Grand potential of free fermions on a three-dimensional net with coordination 2, 3, 5 and 6 at T = 1

The infinite net has sites A, B, C and D in each cell (r₁,r₂,r₃). The bonds are A–B(−1,0,0), A–D, A–D(0,−1,0), A–D(0,0,−1), A–D(0,−1,−1), B–C, C–D, C–D(0,−1,0) and their translates, where a bare letter means cell 0. Spinless fermions hop with the one-particle matrix h, whose elements are −1 on every bond, with site energies −1 on A, B, D and 1 on C measured from the chemical potential. With Boltzmann's constant 1, bound W = −1/4 − T ln 2 − Ω, where Ω is the grand potential per site.

Bounds are rounded outwards (lower ones down, upper ones up), and the gaps between them come from the printed numbers.

Over h's eigenvalues ε, Ω = ⟨ε⟩/2 − T⟨ln 2cosh(ε/2T)⟩. So W is the mean of g(x) = ln cosh((1/2)√x) over the spectrum of x = h². As a sum of T ln(1 + x/ν²) over Matsubara frequencies ν, g has derivatives of alternating sign. The absolute entries of h map the site weights (2, 1, 1, 2) to (11, 4, 6, 12), at most 6 times as much, so x ≤ 36.

Summing the squares in a row of hᵏ gives the diagonal of h²ᵏ.
At A, h²: 6×1² = 6; h⁴: 6² + 11×2² + 9×1² = 89; h⁶: 5×16² + 9² + 4×6² + 4×4² + 8×3² + 8×2² + 19×1² = 1692; h⁸: 89² + 4×50² + 2×48² + 2×46² + 2×32² + 4×28² + 26² + 4×20² + 4×14² + 4×12² + 10² + 6×8² + 4×6² + 4×5² + 22×4² + 2×3² + 12×2² + 20×1² = 36747.
At B, h²: 3×1² = 3; h⁴: 3² + 2² + 6×1² = 19; h⁶: 9² + 2×5² + 4×3² + 8×2² + 16×1² = 215; h⁸: 26² + 4×20² + 19² + 2×13² + 4×8² + 12×4² + 12×3² + 15×2² + 20×1² = 3611.
At C, h²: 4×1² = 4; h⁴: 4² + 2×2² + 7×1² = 31; h⁶: 2×11² + 5² + 4² + 6×3² + 4×2² + 21×1² = 374; h⁸: 2×32² + 31² + 4×20² + 2×16² + 2×12² + 10² + 8×6² + 16×4² + 4×3² + 19×2² + 20×1² = 6185.
At D, h²: 7×1² = 7; h⁴: 7² + 2×3² + 6×2² + 10×1² = 101; h⁶: 4×16² + 15² + 2×11² + 2×7² + 2×6² + 4×4² + 18×3² + 16×1² = 1903; h⁸: 101² + 2×61² + 6×50² + 4×31² + 4×20² + 4×14² + 2×13² + 6×12² + 2×11² + 10×6² + 14×4² + 10×3² + 14×2² + 20×1² = 41065.

For k = 0, 1, …, the moments mₖ = ⟨xᵏ⟩ begin 1, 5, 60, 1046, 21902, 505275, 12332508, 311968634. The means of (36 − x)xᵏ begin 31, 120, 1114, 15754, 283197, 5857392.

A Gauss, Radau or Lobatto rule replaces the spectrum by a few weighted nodes with the same moments up to order K, fixing none, one or both ends of x's range as nodes. The others are the roots of a polynomial that is orthogonal under the weight which vanishes at those ends. The rule integrates a Hermite interpolant of g, whose remainder has one sign, so rules with a node at 0 give lower bounds and the others upper bounds.
K = 1: Lobatto gives (31/36) g(0) + (5/36) g(36), so W ≥ 0.320.
   Gauss gives g(5), so W ≤ 0.527.
K = 2: Radau gives (7/12) g(0) + (5/12) g(12), so W ≥ 0.445.
   Radau gives (961/996) g(120/31) + (35/996) g(36) ≈ 0.407 + 0.081, so W ≤ 0.488.
K = 3: Lobatto gives 0.5020 g(0) + 0.48383 g(557/60) + 0.01412 g(36) ≈ 0 + 0.4242 + 0.0326, so W ≥ 0.456.
   Gauss, from the roots of 35x² − 746x + 1630, gives 0.8456 g(2.472) + 0.154443 g(18.8427) ≈ 0.2381 + 0.2302, so W ≤ 0.469.
K = 4: Radau, from the roots of 815x² − 23375x + 110002, gives 0.3821 g(0) + 0.538638 g(5.93348) + 0.079306 g(22.748) ≈ 0 + 0.32786 + 0.13482, so W ≥ 0.4626.
   Radau, from the roots of 10067x² − 177347x + 324742, gives 0.79196 g(2.0757) + 0.20202 g(15.541) + 0.006015 g(36) ≈ 0.1898 + 0.2621 + 0.0139, so W ≤ 0.4658.
K = 5: Lobatto, from the roots of 324742x² − 8216842x + 33646471, gives 0.3457 g(0) + 0.547986 g(5.13825) + 0.10367 g(20.164) + 0.002608 g(36) ≈ 0 + 0.295287 + 0.162059 + 0.006023, so W ≥ 0.46336.
   Gauss, from the roots of 84054x³ − 3050713x² + 24985246x − 29803934, gives 0.667036 g(1.43403) + 0.2835124 g(9.910) + 0.04945113 g(24.951) ≈ 0.113041 + 0.261654 + 0.089563, so W ≤ 0.46426.

Gaps are relative to the last row's midpoint, W ≈ 0.464, and some odd K are skipped.
K | W ≥ | W ≤ | gap/W
6 | 0.46382 | 0.46408 | 0.056%
7 | 0.463873 | 0.463949 | 0.016%
8 | 0.463909 | 0.463933 | 0.0052%
10 | 0.4639172 | 0.4639195 | 0.00050%
12 | 0.46391795 | 0.46391817 | 4.7×10⁻⁵%
These rules and 14 exact moments took 0.5 s. The high-temperature series begins 5/8 − 5/16 + 523/1440 − 186167/322560 ≈ 0.09854, with growing terms from the second on. At K = 8, knowing only x ≤ 72 gives W ≤ 0.463941, and having no ceiling W ≤ 0.463949, which multiply the gap by 1.3 and 1.7.

The derivatives of ½√x tanh(√x/2T) and of √x alternate too. At K = 12, the first gives the energy −0.9932574 ≤ ⟨H − μN⟩ ≤ −0.9932545 per site, hence for the entropy s = (⟨H − μN⟩ − Ω)/T, 0.4138077 ≤ s ≤ 0.4138109. The second gives −1.195 ≤ Ω ≤ −1.168 at T = 0.